Onsager's lower bound for Kr⁸⁺

Kr⁸⁺ (nickel-like krypton) has 28 electrons and a fixed nucleus, with H = Σᵢ(−½∇ᵢ² − 36/rᵢ) + W (continuum, nonrelativistic, atomic units), where W sums 1/rᵢⱼ over 378 pairs. Bound its lowest energy E by replacing W with a one-electron potential.

Bounds are rounded outwards (lower ones down, upper ones up). Gaps and percentages come from the printed numbers.

The Hartree–Fock determinant [Ar] 3d¹⁰ ¹S gives E ≤ −2734.0. Its repulsion, 927.8, is a spherical Hartree energy of 1018.2 less X = 90.4 for exchange and self-interaction. Dropping W leaves hydrogenic shells with 2, 8 and 18 electrons, so E ≥ −36²(2/2 + 8/8 + 18/18) = −3888.0.

Smear each electron into a unit cloud ∝ exp(−|x − xᵢ|²/s²). By Newton's theorem two clouds repel by at most 1/rᵢⱼ, and the 28 clouds minus any screening charge σ have positive Coulomb energy, a square that we drop. If σ is a sum of Gaussians with charges q and radii a,

W ≥ Σᵢu(rᵢ) − D,  u(r) = Σq erf(r/√(a² + s²))/r − 1/(√(2π)s),  D = ΣΣqq′/√(π(a² + a′²)).

The electrons are now independent, so E is at least the sum of the 28 lowest levels of −½∇² − 36/r + u, less D. One Gaussian, with q = 24.8, a = 0.29 and s = 0.1, makes u = 24.8 erf(r/√0.0941)/r − 1/(0.1√(2π)) and D = 24.8²/(0.29√(2π)) ≤ 846.09. Sturm counts bound the levels from below, per electron: 1s² −561.51, 2s² −84.17, 2p⁶ −81.70, 3s² −19.87, 3p⁶ −17.74, 3d¹⁰ −12.94, so E ≥ −2057.14 − 846.09 ≥ −2903.3.

Mean radii run from 0.042 to 0.54, so let each electron take, at each r, the allowed s that makes u largest. Each row refits the parameters (the first four rows start from the later ones), and its gap is measured from −2734.0.

Gaussians in σ | total charge | allowed widths | E ≥ | gap | gap/X | seconds
1 | 24.8 | 0.1 | −2903.3 | 169.3 | 1.87 | 0.5
4 | 28 | 0.086 | −2872.8 | 138.8 | 1.54 | 0.5
4 | 27.9 | 0.054, 0.15 | −2834.2 | 100.2 | 1.11 | 0.6
4 | 28 | 0.042, 0.081, 0.18 | −2826.4 | 92.4 | 1.02 | 0.6
1 | 23.5 | all | −2870.5 | 136.5 | 1.51 | 0.3
2 | 27.3 | all | −2820.0 | 86.0 | 0.951 | 0.4
3 | 27.6 | all | −2817.3 | 83.3 | 0.921 | 1
4 | 27.9 | all | −2817.2 | 83.2 | 0.920 | 2

Of the first row's gap, more Gaussians alone remove 18%, free widths alone 19%, and both 51%.

With the single width 0.086, (q, a) = (1.2, 0.087), (6.9, 0.14), (9.2, 0.37), (10.7, 0.54) gives D ≤ 934.16 and, per electron, the lower bounds 1s² −546.78, 2s² −78.63, 2p⁶ −74.26, 3s² −17.86, 3p⁶ −15.74, 3d¹⁰ −11.21, so E ≥ −1938.64 − 934.16 ≥ −2872.8.

The last row's (q, a) = (1.7, 0.042), (5.7, 0.12), (9.8, 0.33), (10.7, 0.56) gives D ≤ 993.90 (the unrounded sum of self-energies near 27.5, 108, 116, 81.6 and cross terms near 86.0, 56.5, 36.5, 180, 120, 182). At a few radii, with one term for each Gaussian and the smeared electron's self-energy last, adding the terms as rounded:

r | best s | u(r) | screened charge 36 − ru
0.02 | 0.029 | 36 + 52 + 33 + 22 − 14 = 129 | 33.4
0.05 | 0.037 | 27.0 + 48.6 + 33.1 + 21.5 − 10.8 = 119.4 | 30.0
0.1 | 0.053 | 16.4 + 41.0 + 32.1 + 21.2 − 7.5 = 103.2 | 25.7
0.2 | 0.087 | 8.5 + 26.9 + 29.0 + 20.5 − 4.6 = 80.3 | 19.9
0.5 | 0.18 | 3.40 + 11.39 + 18.42 + 16.49 − 2.22 = 47.48 | 12.3
1 | 0.39 | 1.70 + 5.70 + 9.74 + 10.29 − 1.02 = 26.41 | 9.6

Its lowest levels, beside those of the bare nucleus:

subshell | electrons | −36²/2n² | level ≥ | running sum
1s | 2 | −648 | −526.34 | −1052.68
2s | 2 | −162 | −74.78 | −1202.24
2p | 6 | −162 | −68.89 | −1615.58
3s | 2 | −72.0 | −15.79 | −1647.16
3p | 6 | −72.0 | −13.58 | −1728.64
3d | 10 | −72.0 | −9.46 | −1823.24

So E ≥ −1823.24 − 993.90 ≥ −2817.2, and the gap of 83.2 is 3.0% of the upper bound's size and 9.0% of the repulsion. Deleting each Gaussian in turn, without refitting, costs 28, 144, 146 and 91.

Evaluating each step in the determinant splits the gap (uncertified):

source | first row | last row
smearing | 82.2 | 36.5
square: clouds about their mean | 54.8 | 45.2
square: that mean minus σ | 23.9 | 0.5
the rest: orbital relaxation, mesh and rounding | 8.4 | 1.0

The hole energy, u minus the potential of σ, stands in for exchange. Per electron:

orbital | ⟨r⟩ | s there | exchange | hole energy | ratio
1s | 0.042 | 0.034 | −12.2 | −18.5 | 1.5
2s | 0.19 | 0.084 | −4.55 | −8.02 | 1.8
2p | 0.16 | 0.073 | −4.43 | −8.94 | 2.0
3s | 0.54 | 0.19 | −1.98 | −3.54 | 1.8
3p | 0.54 | 0.19 | −1.83 | −3.58 | 2.0
3d | 0.54 | 0.19 | −1.54 | −3.46 | 2.2

Summed over the determinant's electrons, hole energies overshoot exchange by 13, 34 and 33 in shells n = 1, 2 and 3. The gap is 9.6 times the 3d orbital's binding energy, 8.71, far too coarse for ionization energies.